Replacing the long-range repulsion in a 10-dot piece of the triangular lattice by a short-range lower bound

The dots, with one orbital each, lie on a triangular grid:

 1   2       3   4
   5   6   7   8
         9
      10

The 14 nearest-neighbour bonds are 1–2, 3–4, 5–6–7–8, 9–10, 1–5, 2–5, 2–6, 3–7, 3–8, 4–8, 6–9 and 7–9. The Hamiltonian is H = −t Σ hᵢⱼ + U Σ nᵢ↑nᵢ↓ + Σ Vᵢⱼnᵢnⱼ, where hᵢⱼ = Σσ (c†ᵢσ cⱼσ + h.c.) hops along a bond. Here t = 1 and U = 8, so energies are in units of t. The last sum has each pair of dots once. At r spacings apart, Vᵢⱼ is 1.6/r rounded to 0.01.

E₀ is the lowest energy of this finite extended Hubbard model with four electrons. How much of the repulsion can a short-range model keep, while staying below it as an operator?

Bounds are rounded outwards (lower ones down, upper ones up), and the uniform repulsion W is rounded down. Errors come from the printed numbers.

Up to one-body terms the repulsion is ½Σᵢⱼ Vᵢⱼnᵢnⱼ, with Vᵢᵢ = U. Some of its rows are:
dot 1: 8.00, 1.60, 0.53, 0.40, 1.60, 0.92, 0.60, 0.44, 0.60, 0.53
dot 2: 1.60, 8.00, 0.80, 0.53, 1.60, 1.60, 0.92, 0.60, 0.80, 0.60
dot 3: 0.53, 0.80, 8.00, 1.60, 0.60, 0.92, 1.60, 1.60, 0.80, 0.53
dot 4: 0.40, 0.53, 1.60, 8.00, 0.44, 0.60, 0.92, 1.60, 0.60, 0.44
dot 5: 1.60, 1.60, 0.60, 0.44, 8.00, 1.60, 0.80, 0.53, 0.92, 0.80
dot 6: 0.92, 1.60, 0.92, 0.60, 1.60, 8.00, 1.60, 0.80, 1.60, 0.92
dot 7: 0.60, 0.92, 1.60, 0.92, 0.80, 1.60, 8.00, 1.60, 1.60, 0.80
dot 8: 0.44, 0.60, 1.60, 1.60, 0.53, 0.80, 1.60, 8.00, 0.92, 0.60

Put xᵢ = nᵢ − ρᵢ, with ρ = (0.47, 0.43, 0.44, 0.48, 0.45, 0.38, 0.39, 0.46, 0.33, 0.17) rounded from the density of H's numerical ground state, so that Σxᵢ = 0; all eigenvalues below are on such neutral vectors. If V − W is positive semidefinite on them, dropping ½x·(V − W)x can only lower the energy. This is Onsager's argument, and it leaves the repulsion W and a one-body potential. The simpler model's ground state, tried in the full H, also gives an upper bound. A uniform on-site W can be as large as V's least eigenvalue, 5.820, whose charge pattern is (0.23, −0.24, 0.26, −0.24, −0.27, 0.54, −0.57, 0.29, 0.03, −0.02). With W = 5.82, the dropped term's mean in H's numerical ground state is spread over V's eigenvectors as follows.

eigenvalue v | ⟨x²⟩ along it | ½(v − 5.82)⟨x²⟩
5.820 | 0.3692 | 0.000
5.911 | 0.3384 | 0.015
6.281 | 0.3390 | 0.078
6.327 | 0.3469 | 0.088
6.443 | 0.3371 | 0.105
6.634 | 0.3284 | 0.134
7.442 | 0.2324 | 0.188
8.513 | 0.1604 | 0.216
9.907 | 0.0905 | 0.185

A small semidefinite program then chooses, for each of three ranges, a W that is positive semidefinite on neutral vectors and makes that mean nearly least, and V − W ⪰ 0 is checked exactly after rounding. The longest-ranged W is not shown. The table has each entry where some W isn't 0.

dot or pair | V | W on-site | W up to one bond
1 | 8.00 | 5.92 | 7.34
2 | 8.00 | 6.30 | 7.09
3 | 8.00 | 6.26 | 7.02
4 | 8.00 | 5.87 | 7.26
5 | 8.00 | 6.28 | 6.89
6 | 8.00 | 5.28 | 6.49
7 | 8.00 | 5.35 | 6.57
8 | 8.00 | 6.35 | 6.96
9 | 8.00 | 5.89 | 6.80
10 | 8.00 | 6.34 | 7.34
1–2 | 1.60 | 0 | 0.94
1–5 | 1.60 | 0 | 0.82
2–5 | 1.60 | 0 | 0.75
2–6 | 1.60 | 0 | 0.48
3–4 | 1.60 | 0 | 0.85
3–7 | 1.60 | 0 | 0.49
3–8 | 1.60 | 0 | 0.73
4–8 | 1.60 | 0 | 0.83
5–6 | 1.60 | 0 | 0.39
6–7 | 1.60 | 0 | 0.49
6–9 | 1.60 | 0 | 0.42
7–8 | 1.60 | 0 | 0.46
7–9 | 1.60 | 0 | 0.44
9–10 | 1.60 | 0 | 0.76

Each interacting model's energy is certified by Cholesky factorization in every spin sector, in about 0.2 s. The best determinant found, with Sᶻ = 1, gives −2.939, which is 0.762 above the last row's upper bound. Errors are measured from that bound, as shares of this correlation energy.

W | largest eigenvalue of V − W | dropped term's mean in H's state | Σ⟨nᵢ↑nᵢ↓⟩ in the simpler model | E₀ ≥ | E₀ ≤ | lower bound's error
none (Hartree) | 9.91 | 8.408 | 0.89 | −14.213 | 4.283 | 1380%
uniform on-site | 4.09 | 1.009 | 0.11 | −4.774 | −3.618 | 141%
on-site | 3.84 | 0.808 | 0.12 | −4.559 | −3.641 | 113%
up to one bond | 1.26 | 0.200 | 0.11 | −3.906 | −3.697 | 27%
up to two bonds | 0.63 | 0.104 | 0.11 | −3.809 | −3.698 | 14%
all of V | 0.00 | 0.000 | 0.11 | −3.702 | −3.701 | –

Cutting V off in the fluctuations x, while keeping the one-body potential, isn't safe. Taking U alone or U and the bonds' Vᵢⱼ as W leaves least eigenvalues of −2.18 and −2.15 in V − W, and gives energies of about −1.985 and −3.512, both above E₀.